Onsager's bound for 50 line charges in a quartic trap

50 classical line charges (or point vortices) move in a plane, each of charge q = 1. A pair at distance r has the energy −qq′ ln r, and the trap gives each particle ρ⁴/4 + 4ρ²/2, where ρ is its distance from the centre. Enclose the lowest energy E₀.

Bounds are rounded outwards (lower ones down, upper ones up). Gaps come from the printed bounds.

Onsager's idea is to smear each charge over a disc of radius a. By Newton's theorem that can only lower the repulsions, and it adds the self-energy q²(1/8 − ½ ln a). The result is a charged fluid, whose energy is convex in its density, so it can't lie below the fluid's equilibrium.

Averaging over the disc takes ρ² to ρ² + (1/2)a² and ρ⁴ to ρ⁴ + 2a²ρ² + (1/3)a⁴. With a = 0.31 (the best in a scan by steps of 0.01), a disc in the well W = ρ⁴/4 + 3.9039ρ²/2 thus has the true trap energy plus 0.094561. In equilibrium Gauss's law puts the charge y = ρW′ = ρ⁴ + 3.9039ρ² within ρ, so the fluid runs from ρ = 0 to R = 2.32026, where y = 50. Its energy ∫ (−y ln ρ + W) dy is the rise of 0.1875ρ⁸ + 2.27728ρ⁶ + 5.71516ρ⁴ between them, less 1250 ln R, which is −373.622 with the unrounded edges and coefficients. Correcting 50 trap energies, and removing 50 self-energies of 0.71059, gives E₀ ≥ −413.880. These other radii do worse:
a | coefficient of ρ²/2 | outer edge | self-energy | lower bound
0.01 | 3.9999 | 2.313 | 2.4276 | −487.34
0.11 | 3.9879 | 2.314 | 1.2286 | −428.94
0.21 | 3.9559 | 2.316 | 0.9053 | −416.92
0.41 | 3.8319 | 2.326 | 0.5708 | −416.14
0.51 | 3.7399 | 2.333 | 0.4617 | −422.42
0.71 | 3.4959 | 2.353 | 0.2962 | −444.90
In every row, the inner edge is 0.

The best of 300 numerical descents gives −413.880 ≤ E₀ ≤ −413.067. Its particles lie at these ρ:
fluid | crystal | 2a | median distance to the nearest particle
0.00–2.32 | 1 at 0.001, 7 at 0.91–0.92, 16 at 1.51–1.59, 26 at 2.08–2.11 | 0.62 | 0.50

Overlapping discs account for 11.9% of the gap (uncertified, from unrounded values): 62 pairs within 0.62, the closest at 0.49. The rest is the smeared crystal's energy above the fluid's. Relative to Σq² = 50, the gap is 1.6%.